Order of two Bloch levels at Y in an orthorhombic lattice with space group Pmc2₁

A particle in the infinite continuum has H = −∇² + V, with

V = 0.1 C₁ − 0.1 C₂ − 0.2 C₃ + 0.2 C₄
C₁ = cos y
C₂ = cos x
C₃ = sin y sin z
C₄ = cos x sin y cos z

The coordinates are the phases bᵢ·r of the cell's reciprocal basis, so ∇² = ∂x² + 0.75∂y² + 1.25∂z², with energies in units of ħ²b₁²/2m. Reciprocal vectors G = (h, j, l) have integer entries, and |G|² = h² + 0.75j² + 1.25l².

At Bloch vector k = (0, 1/2, 0), sector A is even under (x, y, z) → (−x, y, z) and (−x, −y, z + π). Sector B is even under (−x, y, z), and odd under (−x, −y, z + π). Bound their lowest levels, E_A and E_B, and Δ = E_B − E_A.

Bounds are rounded outwards (lower ones down, upper ones up). Percentages, and bounds on Δ for this V, come from the printed numbers.

Term by term V ≥ −(0.1×1 + 0.1×1 + 0.2×1 + 0.2×1) = −0.6, and subdividing the cell proves V ≥ v = −0.401.

Sector A has symmetrized waves of kinetic energy 0.1875, 1.1875, 1.4375, …, of which 15 are needed.

function | kinetic energy t | mean square
f₁ = cos(y/2) | 0.1875 | 1/2
f₂ = cos x cos(y/2) | 1.1875 | 1/4
f₃ = sin(y/2) sin z | 1.4375 | 1/4
f₄ = sin(y/2) cos z | 1.4375 | 1/4
f₅ = cos(3y/2) | 1.6875 | 1/2
f₆ = cos x sin(y/2) sin z | 2.4375 | 1/8
f₇ = cos x sin(y/2) cos z | 2.4375 | 1/8
f₈ = cos x cos(3y/2) | 2.6875 | 1/4
f₉ = sin(3y/2) sin z | 2.9375 | 1/4
f₁₀ = sin(3y/2) cos z | 2.9375 | 1/4
f₁₁ = cos x sin(3y/2) sin z | 3.9375 | 1/8
f₁₂ = cos x sin(3y/2) cos z | 3.9375 | 1/8
f₁₃ = cos 2x cos(y/2) | 4.1875 | 1/4
f₁₄ = cos 2x sin(y/2) cos z | 5.4375 | 1/8
f₁₅ = cos 2x sin(3y/2) cos z | 6.9375 | 1/8

C₁f₁ = (1/2) f₁ + (1/2) f₅
C₂f₁ = f₂
C₃f₁ = (1/2) f₃ + (1/2) f₉
C₄f₁ = (1/2) f₇ + (1/2) f₁₂
Vf₁ = 0.05 f₁ − 0.1 f₂ − 0.1 f₃ + 0.05 f₅ + 0.1 f₇ − 0.1 f₉ + 0.1 f₁₂
C₁f₂ = (1/2) f₂ + (1/2) f₈
C₂f₂ = (1/2) f₁ + (1/2) f₁₃
C₃f₂ = (1/2) f₆ + (1/2) f₁₁
C₄f₂ = (1/4) f₄ + (1/4) f₁₀ + (1/4) f₁₄ + (1/4) f₁₅
Vf₂ = −0.05 f₁ + 0.05 f₂ + 0.05 f₄ − 0.1 f₆ + 0.05 f₈ + 0.05 f₁₀ − 0.1 f₁₁ − 0.05 f₁₃ + 0.05 f₁₄ + 0.05 f₁₅

So f₁ has energy θ = 0.1875 + 0.05 = 0.2375, and squared couplings (after normalization) w₂ = 0.1²/2 = 0.005, w₃ = 0.1²/2 = 0.005, w₅ = 0.05² = 0.0025, w₇ = 0.1²/4 = 0.0025, w₉ = 0.1²/2 = 0.005 and w₁₂ = 0.1²/4 = 0.0025. Orthogonal to f₁ and f₂, H ≥ t + v ≥ 1.4375 − 0.401 = 1.0365. So E = 0.2197 is a lower bound if the Schur complement of H − E on f₁ and f₂ is nonnegative. Each other function lowers that by at most the product of its couplings over t + v − E, which leaves 1/2 × [[a, b], [b, c]], with
a = 0.0178 − 0.005/0.8168 − 0.0025/1.0668 − 0.0025/1.8168 − 0.005/2.3168 − 0.0025/3.3168 ≥ 0.00504
c = 0.5089 − 0.00125/0.8168 − 0.0025/1.8168 − 0.00125/2.0668 − 0.00125/2.3168 − 0.0025/3.3168 − 0.00125/3.5668 − 0.000625/4.8168 − 0.000625/6.3168 ≥ 0.50351
b = −0.05
As a > 0 and ac ≥ b², E_A ≥ 0.2197. From above, f₁ + u f₂ has energy (0.2375 − 0.1 u + 0.61875 u²)/(1 + 0.5 u²), and u = 0.1 gives E_A ≤ 0.2326.

Sector B starts at t = 0.1875, 1.1875, 1.4375, …, of which 15 are needed.

function | t | mean square
g₁ = sin(y/2) | 0.1875 | 1/2
g₂ = cos x sin(y/2) | 1.1875 | 1/4
g₃ = cos(y/2) cos z | 1.4375 | 1/4
g₄ = cos(y/2) sin z | 1.4375 | 1/4
g₅ = sin(3y/2) | 1.6875 | 1/2
g₆ = cos x cos(y/2) cos z | 2.4375 | 1/8
g₇ = cos x cos(y/2) sin z | 2.4375 | 1/8
g₈ = cos x sin(3y/2) | 2.6875 | 1/4
g₉ = cos(3y/2) cos z | 2.9375 | 1/4
g₁₀ = cos(3y/2) sin z | 2.9375 | 1/4
g₁₁ = cos x cos(3y/2) cos z | 3.9375 | 1/8
g₁₂ = cos x cos(3y/2) sin z | 3.9375 | 1/8
g₁₃ = cos 2x sin(y/2) | 4.1875 | 1/4
g₁₄ = cos 2x cos(y/2) cos z | 5.4375 | 1/8
g₁₅ = cos 2x cos(3y/2) cos z | 6.9375 | 1/8

C₁g₁ = −(1/2) g₁ + (1/2) g₅
C₂g₁ = g₂
C₃g₁ = (1/2) g₄ − (1/2) g₁₀
C₄g₁ = (1/2) g₆ − (1/2) g₁₁
Vg₁ = −0.05 g₁ − 0.1 g₂ − 0.1 g₄ + 0.05 g₅ + 0.1 g₆ + 0.1 g₁₀ − 0.1 g₁₁
C₁g₂ = −(1/2) g₂ + (1/2) g₈
C₂g₂ = (1/2) g₁ + (1/2) g₁₃
C₃g₂ = (1/2) g₇ − (1/2) g₁₂
C₄g₂ = (1/4) g₃ − (1/4) g₉ + (1/4) g₁₄ − (1/4) g₁₅
Vg₂ = −0.05 g₁ − 0.05 g₂ + 0.05 g₃ − 0.1 g₇ + 0.05 g₈ − 0.05 g₉ + 0.1 g₁₂ − 0.05 g₁₃ + 0.05 g₁₄ − 0.05 g₁₅

Here θ = 0.1875 − 0.05 = 0.1375, and w₂ = 0.1²/2 = 0.005, w₄ = 0.1²/2 = 0.005, w₅ = 0.05² = 0.0025, w₆ = 0.1²/4 = 0.0025, w₁₀ = 0.1²/2 = 0.005 and w₁₁ = 0.1²/4 = 0.0025. Keeping g₁ and g₂, with E = 0.1208 below 1.4375 − 0.401:
a = 0.0167 − 0.005/0.9157 − 0.0025/1.1657 − 0.0025/1.9157 − 0.005/2.4157 − 0.0025/3.4157 ≥ 0.00498
c = 0.50835 − 0.00125/0.9157 − 0.0025/1.9157 − 0.00125/2.1657 − 0.00125/2.4157 − 0.0025/3.4157 − 0.00125/3.6657 − 0.000625/4.9157 − 0.000625/6.4157 ≥ 0.50328
b = −0.05
As a > 0 and ac ≥ b², E_B ≥ 0.1208. From above, g₁ + u g₂ has energy (0.1375 − 0.1 u + 0.56875 u²)/(1 + 0.5 u²), and u = 0.1 gives E_B ≤ 0.1326.

So far −0.1118 ≤ Δ ≤ −0.0871, which already puts B lower. Now let P project on a sector's n functions of least kinetic energy, listed above or not. Ritz's upper bound ignores the rest. Schur's lower bound keeps the couplings to them, but lowers V to −0.401 among them. Aronszajn's lowers W = V + 0.401 ≥ 0 to WP(PWP)⁻¹PW, and also bounds the second level, which Temple's inequality needs.

sector | n | Ritz (upper) | Schur | Aronszajn | Temple | (upper − best lower)/splitting | time
A | 1 | 0.238 | 0.216 | 0.216 | 0.197 | 22% | 6 ms
A | 4 | 0.2283 | 0.2213 | 0.2214 | 0.2154 | 7.0% | 4 ms
A | 10 | 0.22325 | 0.22249 | 0.22250 | 0.22071 | 0.76% | 6 ms
A | 22 | 0.2225831 | 0.2225730 | 0.2225731 | 0.2225205 | 0.010% | 9 ms
A | 51 | 0.22257368 | 0.22257366 | 0.22257366 | 0.22257353 | 2.0×10⁻⁵% | 12 ms
B | 1 | 0.138 | 0.118 | 0.119 | 0.103 | 19% | 5 ms
B | 4 | 0.1289 | 0.1227 | 0.1228 | 0.1161 | 6.2% | 6 ms
B | 10 | 0.12456 | 0.12375 | 0.12376 | 0.12182 | 0.81% | 5 ms
B | 22 | 0.1238465 | 0.1238384 | 0.1238385 | 0.1237960 | 0.0081% | 6 ms
B | 51 | 0.12383897 | 0.12383895 | 0.12383895 | 0.12383882 | 2.0×10⁻⁵% | 12 ms

Hence −0.09873473 ≤ Δ ≤ −0.09873469, and B is lower. Among all the levels at this k (uncertified), E_A is band 2 and E_B is band 1.

First-order perturbation theory gives Δ = −0.1. Second order gives 0.2375 − 0.005/1 − 0.005/1.25 − 0.0025/1.5 − 0.0025/2.25 − 0.005/2.75 − 0.0025/3.75 ≈ 0.22324 for A, which is provably too high, by about 0.67% of |Δ|. For B it gives 0.1375 − 0.005/1 − 0.005/1.25 − 0.0025/1.5 − 0.0025/2.25 − 0.005/2.75 − 0.0025/3.75 ≈ 0.12324, which is provably too low, by about 0.61% of |Δ|.

With λV in place of V, second order predicts Δ ≈ −0.1 λ.

λ | predicted | certified Δ
−1 | 0.100 | [0.0987, 0.0988]
0.25 | −0.0250 | [−0.0250, −0.0249]
0.5 | −0.0500 | [−0.0499, −0.0498]
1 | −0.100 | [−0.0988, −0.0987]
2 | −0.200 | [−0.190, −0.189]
4 | −0.400 | [−0.323, −0.322]